Choosing moments to bound the energy of a six-site cluster with 12 bonds in the attractive Hubbard model

The six sites have one orbital each, and the 12 bonds are 1–2–3–4–5–6, 1–3, 1–4, 1–6, 2–4, 2–5, 2–6 and 3–5. The Hamiltonian is H = −t Σ hᵢⱼ + U Σ nᵢ↑nᵢ↓, where hᵢⱼ = Σσ (c†ᵢσ cⱼσ + h.c.) hops along a bond. Here t = −1 and U = −2, so energies are in units of |t|.

E₀ is the lowest energy of this finite lattice model with seven electrons. Which of 11 families of constraints raise a lower bound on it most?

Bounds are rounded outwards (lower ones down, upper ones up). Unless stated otherwise, gaps and percentages come from the printed numbers.

The one-electron levels are −2.185, −1.245, −1, 0, 0.362 and 4.068, so seven free electrons leave an open shell, with one in the orbital at 0, at a total of −8.86. With the interaction, the best determinant found gives E₀ ≤ −13.03900, and a Lanczos vector of spin 1/2 over 300 determinants gives E₀ ≤ −13.21566. Their difference, 0.17666, serves as the correlation energy.

A ground state chosen with total Sᶻ = ½ makes the matrix ⟨A†B⟩ positive semidefinite for A, B in any list of operators, and has ⟨A†(Σnᵢ − 7)⟩ = ⟨A†(Sᶻ − ½)⟩ = 0, so the least ⟨H⟩ under these conditions is a lower bound. The first list has 1, cᵢσ, nᵢ, nᵢ↑nᵢ↓, cᵢ↑cᵢ↓, the spins Sᵢ and their adjoints. Averaging over the four permutations of the sites that preserve H leaves 110 unknown moments, and the bound is −14.85882, which up to rounding is the free value plus U for three pairs. No state has the optimal moments found. They make site 3 empty, single and double with probabilities p₀ = 0.365, p₁ = 0.000 and p₂ = 0.635, for which Cauchy–Schwarz limits √(⟨h₁₃⟩² + ⟨h₂₃⟩² + ⟨h₃₄⟩² + ⟨h₃₅⟩²) to √(8p₁)(√p₀ + √p₂) = 0.00, yet they have √(0.540² + 0.577² + 1.458² + 0.540²) = 1.74.

At site 6 the equations of motion are
  [c₆↑, H] = c₁↑ + c₂↑ + c₅↑ − 2n₆↓c₆↑,
  [n₆↓c₆↑, H] = −2n₆↓c₆↑ + (n₆↓c₁↑ − S⁻₆c₁↓ + c†₁↓c₆↑c₆↓) + (n₆↓c₂↑ − S⁻₆c₂↓ + c†₂↓c₆↑c₆↓) + (n₆↓c₅↑ − S⁻₆c₅↓ + c†₅↓c₆↑c₆↓).
They suggest some of these 11 candidates, each taken together with adjoints, spin-rotated images and i ↔ j:
- Hubbard operators: nᵢ↓cᵢ↑ on the 6 sites
- bond hops: c†ᵢσ cⱼσ′ on the 12 bonds
- bond pairs: cᵢσ cⱼσ′ on the 12 bonds
- spin-dressed electrons: Sᶻᵢcⱼ↑ + S⁻ᵢcⱼ↓ on the 12 bonds
- charge-dressed electrons: nᵢcⱼ↑ on the 12 bonds
- pair-dressed holes: c†ⱼ↓cᵢ↑cᵢ↓ on the 12 bonds
- spin-3/2 operators: S⁺ᵢcⱼ↓ on the 12 bonds
- spin-dressed Hubbard operators: Sᶻᵢ(nⱼ↓ − ½)cⱼ↑ + S⁻ᵢ(nⱼ↑ − ½)cⱼ↓ on the 12 bonds
- distant pair dressings: c†ₖ↓cᵢ↑cᵢ↓ on the 3 pairs i, k two bonds apart
- two-site density matrices: ρ ⪰ 0 on the 12 bonds
- three-site density matrices: ρ ⪰ 0 on the 19 connected triples

Each round tries every candidate left. The table gives the share of the remaining gap that it closes, and the best is kept. A row ends when its family is kept. We stop after five rounds. Figures for sets whose bounds aren't printed use unrounded values.

candidate | round 1 | round 2 | round 3 | round 4 | round 5
Hubbard operators | 79%
bond hops | 76% | 33% | 51% | 43% | 37%
bond pairs | 15% | 0% | 23% | 11% | 11%
spin-dressed electrons | 51% | 19% | 44% | 54% | 82%
charge-dressed electrons | 19% | 40% | 60%
pair-dressed holes | 0% | 34% | 47% | 69%
spin-3/2 operators | 5% | 10% | 21% | 37% | 55%
spin-dressed Hubbard operators | 21% | 5% | 25% | 25% | 37%
distant pair dressings | 0% | 40% | 45% | 54% | 57%
two-site density matrices | 45% | 25% | 0% | 0% | 0%
three-site density matrices | 72% | 74%

round | added | moments | largest block | seconds for the kept set | E₀ ≥ | gap/correlation energy
1 | Hubbard operators | 154 | 11 | 0.06 | −13.56892 | 200%
2 | three-site density matrices | 1294 | 11 | 3.1 | −13.30721 | 52%
3 | charge-dressed electrons | 1356 | 18 | 3.5 | −13.25256 | 21%
4 | pair-dressed holes | 1520 | 29 | 4.8 | −13.22704 | 6.4%
5 | spin-dressed electrons | 1812 | 40 | 7.3 | −13.21775 | 1.2%

The distant pair dressings work together with the Hubbard operators: they raise the bound by under 0.001 in round 1, but by 0.141 in round 2. Once the Hubbard operators are in, the gain from bond hops falls from 1.241 to 0.115. Leaving one family out of the final set multiplies its gap by 68 (Hubbard operators), 22 (three-site density matrices), 5.5 (charge-dressed electrons), 8.2 (pair-dressed holes) and 5.4 (spin-dressed electrons).

Here are some uncertified moments of the optima found, beside the symmetry-averaged trial state's. Spin correlations are left out where the energy needn't fix them yet.

moment | round 1 | round 2 | round 5 | trial state
⟨n₁⟩ | 1.053 | 1.061 | 1.159 | 1.163
⟨n₂⟩ | 1.516 | 1.565 | 1.583 | 1.584
⟨n₃⟩ | 1.305 | 1.331 | 1.322 | 1.322
⟨n₆⟩ | 0.770 | 0.651 | 0.455 | 0.446
⟨n₁↑n₁↓⟩ | 0.375 | 0.298 | 0.310 | 0.310
⟨n₂↑n₂↓⟩ | 0.604 | 0.630 | 0.641 | 0.641
⟨n₃↑n₃↓⟩ | 0.518 | 0.509 | 0.487 | 0.486
⟨n₆↑n₆↓⟩ | 0.209 | 0.177 | 0.087 | 0.083
⟨h₁₂⟩ | −0.743 | −0.728 | −0.735 | −0.735
⟨h₁₃⟩ | −0.579 | −0.594 | −0.600 | −0.600
⟨h₁₆⟩ | −0.698 | −0.696 | −0.674 | −0.675
⟨h₂₃⟩ | −0.595 | −0.627 | −0.656 | −0.659
⟨h₂₆⟩ | −0.851 | −0.775 | −0.772 | −0.769
⟨h₃₄⟩ | −1.131 | −1.215 | −1.273 | −1.276
⟨S₁·S₂⟩ | – | −0.032 | −0.038 | −0.039
⟨S₁·S₃⟩ | – | −0.027 | −0.028 | −0.028
⟨S₁·S₆⟩ | – | −0.028 | −0.033 | −0.033
⟨S₂·S₃⟩ | – | −0.028 | −0.038 | −0.039
⟨S₂·S₆⟩ | – | −0.046 | −0.050 | −0.049
⟨S₃·S₄⟩ | – | −0.094 | −0.116 | −0.117

With the multipliers checked in interval arithmetic, the families kept give −13.21775 ≤ E₀ ≤ −13.21566. For other values of U, here is the bracket with the first list and Hubbard operators, and the share of it that one more family closes.

U | −8 | 1 | 2 | 4 | 8 | 16
E₀ ≤ | −28.835 | −6.918 | −5.151 | −2.071 | 3.064 | 11.952
E₀ ≥ | −30.136 | −7.010 | −5.463 | −2.780 | 1.993 | 10.809
bond hops | 6% | 52% | 39% | 31% | 33% | 28%
bond pairs | 0% | 14% | 18% | 15% | 14% | 11%
spin-dressed electrons | 9% | 76% | 77% | 74% | 70% | 68%
charge-dressed electrons | 24% | 55% | 37% | 26% | 21% | 19%
pair-dressed holes | 20% | 28% | 14% | 6% | 6% | 6%
spin-3/2 operators | 8% | 8% | 5% | 2% | 4% | 7%
spin-dressed Hubbard operators | 4% | 14% | 13% | 11% | 18% | 30%
distant pair dressings | 23% | 29% | 21% | 11% | 8% | 7%
two-site density matrices | 14% | 16% | 14% | 16% | 23% | 29%
three-site density matrices | 49% | 69% | 69% | 67% | 68% | 74%